A quantum dot of 19 unit cubes in three layers

Layer 1:
· A B ·
C D E ·
F G · ·

Layer 2:
· · · H
I J K L
M N O ·

Layer 3:
· · · ·
P Q · ·
R S · ·

Layers are stacked along z, with x to the right and y up the page. Bound the lowest eigenvalue λ of the continuum −∇² in the union of A to S, with ψ = 0 on its surface. How is the kinetic energy shared between the directions?

Bounds, including the ranges in percent, are rounded outwards (lower ones down, upper ones up). Gaps and those ranges come from the printed bounds.

Enlarging the dot lowers λ, so the enclosing 4×3×3 box gives λ ≥ π²(1/16 + 1/9 + 1/9) ≥ 2.810. The ball of the same volume 19, with a radius just under 1.6554, lies lower too (Faber–Krahn), so λ ≥ π²/1.6554² ≥ 3.601. Along a wall-to-wall chord of length ℓ, the kinetic energy is at least π²/ℓ² per unit probability. Summed over the axis-parallel chords through a point, 1/ℓ² is 1/9 + 1/9 + 1/9 = 1/3 in D; 1/16 + 1/9 + 1/4 = 61/144 in I and J; 1/9 + 1/9 + 1/4 = 17/36 in C, G, M and N; 1/16 + 1/4 + 1/4 = 9/16 in K; 1/9 + 1/4 + 1/4 = 11/18 in E, F, P, Q, R and S; 1/16 + 1/4 + 1 = 21/16 in L; and no less in A, B, H and O. So λ ≥ π²/3 ≥ 3.289.

A plane section, which costs at least its own lowest level (certified separately), can replace two of the chords. Each cube then pays for its section and for the chord normal to it.

normal | sections and their lower bounds | a cheapest cube | λ ≥
x | ADGJNQS 3.47; CFIMPR 3.56; BEKO 8.58; HL 12.33 | J: 3.47 + π²/16 | 4.08
y | CDEIJKLPQ 2.69; FGMNORS 3.26; AB 12.33; H 19.73 | D: 2.69 + π²/9 | 3.78
z | HIJKLMNO 3.49; ABCDEFG 3.68; PQRS 4.93 | I: 3.49 + π²/9 | 4.58

The inscribed 2×2×3 box CDFGIJMNPQRS gives λ ≤ 11π²/18 ≤ 6.032. A better trial state mixes the normalized ground states of four boxes, each extended by zero: u₁ on CDFGIJMNPQRS (2×2×3, level 6.032), u₂ on CDEIJK (3×1×2, level 13.44), u₃ on IJKMNO (3×2×1, level 13.44) and u₄ on ABDE (2×2×1, level 14.81). Where they overlap, (∫uᵢuⱼ, ∫∇uᵢ·∇uⱼ) is (0.394, 1.84) for u₁u₂; (0.580, 2.71) for u₁u₃; (0.0362, −0.139) for u₁u₄; (0.360, 2.18) for u₂u₃; (0.291, 1.77) for u₂u₄. These are rounded to the safe side, and ψ = 20u₁ + u₂ + 2u₃ + u₄ has ∫ψ² ≥ 471.63 and ∫|∇ψ|² ≤ 2791.91, so λ ≤ 5.920.

Hersch's method gives each shared face its own number p, and adds p∫ψ² over that face to the energy on one side and −p∫ψ² on the other, which changes nothing in total. Each cube then separates into intervals with these Robin coefficients at their ends (∞ at walls), and λ is at least the lowest cube's level. The table gives each interval's two coefficients and its ground state, with rounded constants and coordinates measured within the cube, and adds up the exact levels, each rounded down.

cube | x ends: ground state | y | z | level ≥
A | (∞, 0.7): sin(1.92x) | (−2.8, ∞): sinh(2.78(1−y)) | (∞, ∞): sin(πz) | 3.68 − 7.72 + 9.86 = 5.82
B | (−0.7, ∞): sin(0.921(1−x)) | (−2.3, ∞): sinh(2.25(1−y)) | (∞, ∞): sin(πz) | 0.84 − 5.06 + 9.86 = 5.64
C | (∞, −0.5): sin(1.17x) | (0, ∞): cos(πy/2) | (∞, −0.4): sin(1.26z) | 1.35 + 2.46 + 1.59 = 5.40
D | (0.5, 1.4): cos(1.23x − 0.39) | (0.4, 2.8): sin(1.39(1−y) + 0.46) | (∞, −0.3): sin(1.35z) | 1.52 + 1.93 + 1.82 = 5.27
E | (−1.4, ∞): sinh(1.14(1−x)) | (∞, 2.3): sin(2.35y) | (∞, −0.6): sin(1.05z) | −1.31 + 5.50 + 1.10 = 5.29
F | (∞, −0.5): sin(1.17x) | (∞, 0): sin(πy/2) | (∞, −0.4): sin(1.26z) | 1.35 + 2.46 + 1.59 = 5.40
G | (0.5, ∞): sin(1.84(1−x)) | (∞, −0.4): sin(1.26y) | (∞, −0.9): sin(0.542z) | 3.37 + 1.59 + 0.29 = 5.25
H | (∞, ∞): sin(πx) | (−3.8, ∞): sinh(3.80(1−y)) | (∞, ∞): sin(πz) | 9.86 − 14.42 + 9.86 = 5.30
I | (∞, −0.3): sin(1.35x) | (0, ∞): cos(πy/2) | (0.4, 0.7): cos(0.995z − 0.38) | 1.82 + 2.46 + 0.99 = 5.27
J | (0.3, 1.5): cos(1.16x − 0.25) | (0.2, ∞): sin(1.69(1−y)) | (0.3, 1): cos(1.04z − 0.28) | 1.35 + 2.85 + 1.08 = 5.28
K | (−1.5, 3.3): sinh(1.43(1−x) + 0.47) | (0.9, ∞): sin(1.99(1−y)) | (0.6, ∞): sin(1.88(1−z)) | −2.06 + 3.97 + 3.53 = 5.44
L | (−3.3, ∞): sinh(3.29(1−x)) | (∞, 3.8): sin(2.55y) | (∞, ∞): sin(πz) | −10.83 + 6.50 + 9.86 = 5.53
M | (∞, −0.3): sin(1.35x) | (∞, 0): sin(πy/2) | (0.4, 0.7): cos(0.995z − 0.38) | 1.82 + 2.46 + 0.99 = 5.27
N | (0.3, 2.2): sin(1.28(1−x) + 0.53) | (∞, −0.2): sin(1.43y) | (0.9, 1): cos(1.28z − 0.61) | 1.62 + 2.05 + 1.63 = 5.30
O | (−2.2, ∞): sinh(2.14(1−x)) | (∞, −0.9): sin(0.542y) | (∞, ∞): sin(πz) | −4.58 + 0.29 + 9.86 = 5.57
P | (∞, −0.2): sin(1.43x) | (0, ∞): cos(πy/2) | (−0.7, ∞): sin(0.921(1−z)) | 2.05 + 2.46 + 0.84 = 5.35
Q | (0.2, ∞): sin(1.69(1−x)) | (0, ∞): cos(πy/2) | (−1, ∞): (1−z) | 2.85 + 2.46 = 5.31
R | (∞, −0.2): sin(1.43x) | (∞, 0): sin(πy/2) | (−0.7, ∞): sin(0.921(1−z)) | 2.05 + 2.46 + 0.84 = 5.35
S | (0.2, ∞): sin(1.69(1−x)) | (∞, 0): sin(πy/2) | (−1, ∞): (1−z) | 2.85 + 2.46 = 5.31

Hence λ ≥ 5.25, set by G, which beats the planes' 4.58. Subdividing tightens this. Each row below uses the optimal p on its grid for the lower bound, and Rayleigh–Ritz with piecewise triquadratic functions for the upper one. Graded parts grow as 1:3:5 from both ends.

parts per side | numbers p | functions | lower | upper | gap/upper | time
1 | 30 | 65 | 5.32 | 5.67 | 6.2% | 9 ms
2 equal | 348 | 827 | 5.42 | 5.61 | 3.4% | 40 ms
4 equal | 3216 | 8087 | 5.504 | 5.589 | 1.5% | 1.0 s
4 graded | 3216 | 8087 | 5.526 | 5.583 | 1.0% | 1.1 s
6 graded | 11340 | 29075 | 5.550 | 5.580 | 0.54% | 9.6 s

Let T be the ground state's kinetic energy along one axis. Multiplying that term by t is the same as dividing lengths along the axis by √t, and the new level is at most 5.580 + (t − 1)T.

axis | t | lower | upper | hence
x | 0.64 | 4.862 | 4.899 | T ≤ 2.00
x | 1.44 | 6.278 | 6.362 | T ≥ 1.58
y | 0.64 | 4.637 | 4.691 | T ≤ 2.62
y | 1.44 | 6.593 | 6.657 | T ≥ 2.30
z | 0.64 | 5.030 | 5.094 | T ≤ 1.53
z | 1.44 | 6.078 | 6.131 | T ≥ 1.13

With 5.550 ≤ λ ≤ 5.580, T is 28% to 37% of λ along x (the best trial state has 32.9%), 41% to 48% of λ along y (the best trial state has 44.0%) and 20% to 28% of λ along z (the best trial state has 23.1%).